Temple's bound for an excited level of H₆⁵⁺ as a twisted trigonal prism

Nuclei 1–3 (charge 1) are at height z = 1.2, 1.8 from the z axis, at azimuths 15°, 135° and 255°; nuclei 4–6 (charge 1) are at height z = −1.2, 1.8 from the z axis, at azimuths −15°, 105° and 225°. They are held fixed. An electron in ℝ³, at distances r₁, …, r₆ from them, has H = −½Δ − 1/r₁ − … − 1/r₆ in atomic units. We enclose the lowest level E that transforms like z under D₃, about the centroid, from a trial function's mean ⟨H⟩ and variance σ².

Bounds are rounded outwards (lower ones down, upper ones up), and gaps come from the printed numbers. Each basis's ⟨H⟩ and Eckart's numerator are rounded up, and ρ and Eckart's denominator down.

The point group D₃ makes all 6 sites equivalent. The distances, which the sums use unrounded, are
site | to 1 | to 2 | to 3 | to 4 | to 5 | to 6 | others' charge/distance, summed
1 | 0 | 3.12 | 3.12 | 2.57 | 3.50 | 4.23 | 1.55

All trial functions below have E's symmetry. If ρ is at most the next level of that symmetry, then ⟨(H−E)(H−ρ)⟩ ≥ 0, so E ≥ ⟨H⟩ − σ²/(ρ − ⟨H⟩) once ⟨H⟩ < ρ. Birman–Schwinger with N Sturmian shells on each of the 6 sites and a bounded tail certifies these floors under the first three such levels:
N | lowest | second | third | time
2 | −3.55 | −2.43 | −2.35 | 30 ms
4 | −2.18 | −1.47 | −1.22 | 30 ms
6 | −2.04 | −1.20 | −1.12 | 60 ms
8 | −2.02 | −1.16 | −1.11 | 0.2 s
12 | −2.01 | −1.14 | −1.11 | 1.1 s
16 | −2.001 | −1.134 | −1.106 | 7.5 s
So take ρ = −1.14.

As a first trial function u, add up
3e^(−0.15rᵢ²) + 10e^(−0.8rᵢ²) + 4e^(−5rᵢ²) for i = 1–3, and its negative for i = 4–6.
With T = −½Δ and V = T − H, normalized u has ⟨T⟩ = 0.756, ⟨V⟩ = 2.667, ‖Tu‖² = 1.565, 2⟨Tu,Vu⟩ = 5.980 and ⟨V²⟩ = 8.441. So ⟨H⟩ is in [−1.912, −1.911] and σ² = ‖Hu‖² − ⟨H⟩² ≈ 1.565 − 5.980 + 8.441 − 3.655, from unrounded integrals, is at most 0.372, which gives E ≥ −1.912 − 0.372/0.771 ≥ −2.40.

Now give each site Gaussians with exponents 0.015×2.5ʲ, j = 0–32 for s, 0–16 for p, 0–7 for d and 2–5 for f, and keep their combinations of that symmetry; the interval integrals take 17 s. Temple uses the Ritz vector, and Lehmann's bound is Temple's maximized over the basis, which grows in j or in angular momentum, whichever gives the smaller σ². The split is the percentage of σ² within 0.1 of a site, from 0.1 to 1, and beyond 1 (uncertified).
basis | size | ⟨H⟩ | σ² ≤ | split | Temple | Lehmann | its gap/(−E)
s, j≤4 | 5 | −1.907 | 0.431 | 36/48/16 | −2.47 | −2.18 | 14%
s, j≤7 | 8 | −1.944 | 0.257 | 70/13/17 | −2.27 | −2.13 | 9.3%
s, j≤11 | 12 | −1.9454 | 0.0910 | 42/11/47 | −2.059 | −2.041 | 4.8%
sp, j≤11 | 48 | −1.9965 | 0.0427 | 82/5/13 | −2.047 | −2.019 | 1.1%
sp, j≤16 | 68 | −1.99654 | 0.0114 | 34/17/49 | −2.0099 | −2.0047 | 0.41%
spd, j≤16 | 108 | −1.99887 | 0.00392 | 91/2/7 | −2.0035 | −2.0025 | 0.18%
spd, j≤21 | 113 | −1.998873 | 0.000722 | 53/12/35 | −1.99972 | −1.99957 | 0.035%
spdf, j≤21 | 141 | −1.998932 | 0.000386 | 94/2/4 | −1.99939 | −1.99936 | 0.021%
spdf, j≤26 | 146 | −1.9989323 | 5.89×10⁻⁵ | 65/11/24 | −1.999001 | −1.998992 | 0.0030%
spdf, j≤32 | 152 | −1.9989323 | 2.49×10⁻⁵ | 16/27/57 | −1.998962 | −1.998953 | 0.0010%
In the last row Temple's bound is 2.49×10⁻⁵/0.859 ≈ 2.9×10⁻⁵ under ⟨H⟩, and beats the Sturmian floor −2.001.

Raising the top exponent from 3.4×10⁶ to 3.3×10⁸ divides σ² by 6.6 and lifts Temple's bound by 0.00039, while the unrounded ⟨H⟩ moves by less than 10⁻⁹. In the row s, j≤4, Lehmann's vector cuts Temple's error, measured from −1.9989323, 2.6-fold although only 53% of it is the wanted state; 13% is the last row's second Ritz state, at −1.13.

Leaving out some of the 152 functions moves the two unrounded bounds as follows:
left out | ⟨H⟩ rises by | Lehmann falls by
j>11 | 3.6×10⁻⁶ | 0.011
exponents up to 0.0375 | 1.9×10⁻⁷ | 5.2×10⁻⁷
p | 0.0015 | 0.0033
d | 0.0011 | 0.0015
f | 5.8×10⁻⁵ | 0.00021

The second level's floor from N = 2, −2.43, is under E itself and can't serve as ρ. With ρ = −1.47 from N = 4, Temple's last gap would be 4.7×10⁻⁵ in place of 2.9×10⁻⁵. Lehmann's method with two levels under ρ = −1.11 gives E ≥ −1.998958, no gain. Its floor for the second level of this symmetry, with the second Ritz value, puts that level in [−1.1340, −1.1313], which is [0.8649, 0.8677] above E. By Eckart's inequality, at most (⟨H⟩ − E)/(ρ − E) ≤ 2.1×10⁻⁵/0.858 ≤ 2.5×10⁻⁵ of the last Ritz vector's squared norm lies outside the true state. Altogether −1.998953 ≤ E ≤ −1.9989323.